Effective mass along ∇y from the ground state's density, in an orthorhombic lattice with space group Pmmm

In the infinite continuum, H = −∇² + (∇²√ρ)/√ρ has ground state √ρ, where

ρ = 1 + 0.15 C₁ + 0.5 C₂ + 0.25 C₃
C₁ = cos y
C₂ = cos x cos y
C₃ = cos y cos z

The coordinates are the phases of the reciprocal basis vectors, in which ∇² = ∂x² + 0.75∂y² + 1.25∂z². For small k along ∇y the lowest band is φ|k|². Bound φ = m/m*, which is also a mean-field condensate's superfluid fraction at this density.

Bounds are rounded outwards (lower ones down, upper ones up). Percentages come from the printed numbers.

For periodic u, the state √ρ exp(iκ(y + u)) has energy κ²J, where J = ⟨ρ|∇(y + u)|²⟩ is a mean over the cell. The best u is exact to order κ², so φ = min J/0.75. Term by term, 0.1 ≤ ρ ≤ 1.9, so φ ≥ 0.1. By Cauchy–Schwarz, any conserved current also gives a lower bound. A uniform one gives φ ≥ 1/⟨1/ρ⟩ ≥ 0.87, and straight streamlines (Leggett) the mean of each line's harmonic mean, φ ≥ 0.89. At fixed y, ρ averages to 1 + 0.15 cos y, so the best u(y) gives the harmonic mean of that, φ ≤ 0.989.

Any u has a residual r = ∇·ρ∇(y + u), and correcting it would lower J by exactly ⟨r (−∇·ρ∇)⁻¹ r⟩. Replacing ρ there by its extremes puts the minimum between J − R/0.1 and J − R/1.9, where R = ⟨r (−∇²)⁻¹ r⟩. These nine waves are needed, with −∇²f = tf:

wave | t | mean square
f₁ = sin y | 0.75 | 1/2
f₂ = cos x sin y | 1.75 | 1/4
f₃ = sin y cos z | 2 | 1/4
f₄ = sin 2y | 3 | 1/2
f₅ = cos x sin 2y | 4 | 1/4
f₆ = sin 2y cos z | 4.25 | 1/4
f₇ = cos x sin 2y cos z | 5.25 | 1/8
f₈ = cos 2x sin 2y | 7 | 1/4
f₉ = sin 2y cos 2z | 8 | 1/4

∇y·∇C₁ = −0.75 f₁, ∇y·∇C₂ = −0.75 f₂ and ∇y·∇C₃ = −0.75 f₃. So u = 0 has r = −0.1125 f₁ − 0.375 f₂ − 0.1875 f₃ and R = 0.1125²×(1/2)/0.75 + 0.375²×(1/4)/1.75 + 0.1875²×(1/4)/2 ≈ 0.03292, giving 0.561 ≤ φ ≤ 0.977, which gains nothing from below. Next vary u in f₁, f₂ and f₃.

−∇·(C₁∇f₁) = (3/4) f₄
−∇·(C₂∇f₁) = (3/4) f₅
−∇·(C₃∇f₁) = (3/4) f₆
−∇·(C₁∇f₂) = (5/4) f₅
−∇·(C₂∇f₂) = (3/8) f₄ + (7/8) f₈
−∇·(C₃∇f₂) = (5/4) f₇
−∇·(C₁∇f₃) = (11/8) f₆
−∇·(C₂∇f₃) = (11/8) f₇
−∇·(C₃∇f₃) = (3/8) f₄ + f₉

With coefficients c₁, c₂ and c₃, J = 0.75 + 0.1125 c₁ + 0.1875 c₂ + 0.09375 c₃ + 0.375 c₁² + 0.4375 c₂² + 0.5 c₃². Near its minimum, u = −0.15 f₁ − 0.21 f₂ − 0.09 f₃ has J ≈ 0.7171 and
r = −0.0075 f₂ − 0.0075 f₃ + 0.0646875 f₄ + 0.095625 f₅ + 0.0466875 f₆ + 0.1275 f₇ + 0.091875 f₈ + 0.0225 f₉.
Then R ≈ 0.00212 (its largest parts being 33% from f₄, 27% from f₅ and 18% from f₇), so 0.927 ≤ φ ≤ 0.955. The best u has the symmetry of ∇y·∇ρ, and all such waves up to a cutoff give:

symmetrized waves in u | J/0.75 ≤ | φ ≥ | φ ≤ | width/(1 − φ) | time
3 with t ≤ 2 | 0.957 | 0.927 | 0.955 | 59% | 1 ms
7 with t ≤ 4.25 | 0.955 | 0.941 | 0.954 | 27% | 0.8 ms
17 with t ≤ 8 | 0.9526 | 0.9507 | 0.9525 | 3.8% | 0.6 ms
38 with t ≤ 14.75 | 0.95235 | 0.95187 | 0.95233 | 0.96% | 9 ms
84 with t ≤ 26.75 | 0.952273 | 0.952194 | 0.952269 | 0.16% | 3 ms
188 with t ≤ 45.75 | 0.9522580 | 0.9522501 | 0.9522576 | 0.016% | 12 ms
414 with t ≤ 78.25 | 0.95225636 | 0.95225577 | 0.95225633 | 0.0012% | 41 ms

So 1.05013741 ≤ m*/m ≤ 1.05013804. Second order in ρ − 1 gives 1 − 0.03292/0.75, which is provably too high, by about 8.1% of 1 − φ. Along ∇x, φ lies in [0.9618, 0.9619], so that direction is lighter. Along ∇z, φ lies in [0.9894, 0.9895], so that direction is lighter.

Changing the modulation gives:

ρ | second order | certified φ
1 + 0.075 C₁ + 0.25 C₂ + 0.125 C₃ | 0.9890 | [0.9888, 0.9889]
1 + 0.5 C₂ + 0.25 C₃ | 0.9674 | [0.9655, 0.9656]
1 + 0.15 C₁ + 0.25 C₃ | 0.9829 | [0.9825, 0.9826]
1 + 0.15 C₁ + 0.5 C₂ | 0.9620 | [0.9597, 0.9598]